Building a superpotential for the Cornell potential for strangeonium, one function at a time

In the continuum in three dimensions, H = −2∇² + V(r), in GeV and GeV⁻¹, for two quarks of mass 0.5, with V(r) = −0.25/r + 0.15r. Bound the lowest level E with ℓ = 2 and with ℓ = 4 by factorizing H. Errors are relative to the kinetic energy.

Bounds are rounded outwards (lower ones down, upper ones up). Errors come from the printed numbers, unless stated otherwise.

For ℓ = 2 and any φ(r), let A = d/dr − 3/r + φ. On reduced radial functions H = 2A†A + L, where L = V + 2(φ′ + 6φ/r − φ²), so E ≥ inf L (Barta), as A†A ≥ 0. If the solution of Au = 0 has a finite norm and energy, it gives the upper bound ⟨L⟩. Maximizing inf L is a convex problem. Of 32 candidate terms, each step adds the one that does best and can be rounded and proved in interval arithmetic, with near ties going to the shorter formula. A few of the others, picked by rank, are compared with it, using unrounded and uncertified optima. The tables give each step's bounds, L at a few radii, and the time to round and prove the lower bound. Errors are measured from the middle of the node count's interval.

1. Alone, √(2 + r) leaves an error of 10%. Using a constant instead would make it 2.2 times as large, and using 1/(20 + r) instead would make it 2.9 times as large. With φ = 0.17√(2 + r), L = −0.25/r − 0.1156 + 0.0922r + 2.04√(2 + r)/r + 0.17/√(2 + r) ≥ 1.417, tightest at r ≈ 6.2. Here u = r³ exp(−17(2 + r)^(3/2)/150).
2. Adding 1/(20 + r) removes 99% of the error. That gain would be 98% as large with e^(−0.05r), 81% with r e^(−0.5r) and under 1% with 1/r. With φ = 0.2607√(2 + r) − 6.957/(20 + r), L = −0.25/r − 0.27185796 + 0.01407102r + 3.1284√(2 + r)/r + 0.2607/√(2 + r) + 7.2547596√(2 + r)/(20 + r) − 83.484/(r(20 + r)) − 82.885698/(20 + r)² ≥ 1.46921, tightest at r ≈ 6.5. Here u = r³ (20 + r)^(6.957) exp(−0.1738(2 + r)^(3/2)).
3. Adding r/(4 + r²) removes 98% of the error. That gain would be 95% as large with r e^(−0.5r), 72% with r/√(4 + r²) and 44% with a constant. With φ = 0.26105√(2 + r) − 6.9394/(20 + r) − 0.01451r/(4 + r²), φ′ = 0.130525/√(2 + r) + 6.9394/(20 + r)² + 0.01451(2 + r)(r − 2)/(4 + r²)² and L ≥ 1.46985, tightest at r ≈ 2.7, 5.2 and 8.7.

A validated node count gives 1.469860969 < E < 1.469860970, with a kinetic energy near 0.518.
step | lower | error | upper | error | L(2) | L(4.6) | L(6.5) | L(8.6) | L(10) | time
1 | 1.417 | 10% | 1.4759 | 1.2% | 2.069 | 1.460 | 1.419 | 1.473 | 1.537 | 10 ms
2 | 1.46921 | 0.13% | 1.4698620 | 0.00020% | 1.4809 | 1.47009 | 1.46922 | 1.46961 | 1.47015 | 50 ms
3 | 1.46985 | 0.0021% | 1.4698609729 | 6.6×10⁻⁷% | 1.470017 | 1.469852 | 1.469855 | 1.469851 | 1.469871 | 70 ms

Refitting without one term multiplies the final unrounded error by 4300 (√(2 + r)), 840 (1/(20 + r)) and 61 (r/(4 + r²)). At step 3 the dual optimum (uncertified), the lowest-energy distribution that these terms can't rule out, puts probabilities 0.04, 0.52 and 0.44 at r ≈ 2.70, 5.16 and 8.73. Its ⟨r⟩ ≈ 6.63 and ⟨V⟩ ≈ 0.953 compare with the true 6.62 and 0.952.

For ℓ = 4, L = V + 2(φ′ + 10φ/r − φ²).

1. Alone, √(2 + r) leaves an error of 6.0%. Using a constant instead would make it 2.3 times as large, and using 1/(20 + r) instead would make it 3.3 times as large. With φ = 0.18√(2 + r), L = −0.25/r − 0.1296 + 0.0852r + 3.6√(2 + r)/r + 0.18/√(2 + r) ≥ 1.99, tightest at r ≈ 9.1. Here u = r⁵ exp(−0.12(2 + r)^(3/2)).
2. Adding r/√(400 + r²) removes 97% of the error. That gain would be 99% as large with e^(−0.05r). With φ = 0.046√(2 + r) + 23r/(22√(400 + r²)), L = −0.25/r − 0.008464 + 0.145768r + 0.92√(2 + r)/r + 0.046/√(2 + r) − 529r√(2 + r)/(2750√(400 + r²)) + 23/√(400 + r²) − 529r²/(242(400 + r²)) − 23r²/(11(400 + r²)^(3/2)) ≥ 2.0308, tightest at r ≈ 6.0 and 10. Here u = r⁵ exp(−23(2 + r)^(3/2)/750 − 23√(400 + r²)/22).
3. Adding e^(−0.05r) removes 81% of the error. That gain would be 93% as large with a constant. With φ = 0.211√(2 + r) + 0.157r/√(400 + r²) − 0.28574e^(−0.05r), φ′ = 0.1055/√(2 + r) + 62.8/(400 + r²)^(3/2) + 0.014287e^(−0.05r) and L ≥ 2.03179, tightest at r ≈ 6.1 and 10.

A validated node count gives 2.032022985 < E < 2.032022986, with a kinetic energy near 0.697.
step | lower | error | upper | error | L(4) | L(6.9) | L(9) | L(11) | L(20) | time
1 | 1.99 | 6.0% | 2.0367 | 0.67% | 2.427 | 2.039 | 1.990 | 2.015 | 2.445 | 10 ms
2 | 2.0308 | 0.18% | 2.032044 | 0.0030% | 2.0415 | 2.0312 | 2.0313 | 2.0310 | 2.1652 | 50 ms
3 | 2.03179 | 0.033% | 2.03202391 | 0.00013% | 2.03348 | 2.03184 | 2.03185 | 2.03186 | 2.0618 | 90 ms

At step 2 the dual optimum (uncertified), the lowest-energy distribution that these terms can't rule out, puts probabilities 0.273 and 0.727 at r ≈ 6.02 and 10.3. Its ⟨r⟩ ≈ 9.13 and ⟨V⟩ ≈ 1.34 compare with the true 9.10 and 1.34.

These factorizations alone put the excitation energy between 0.56192 and 0.56218.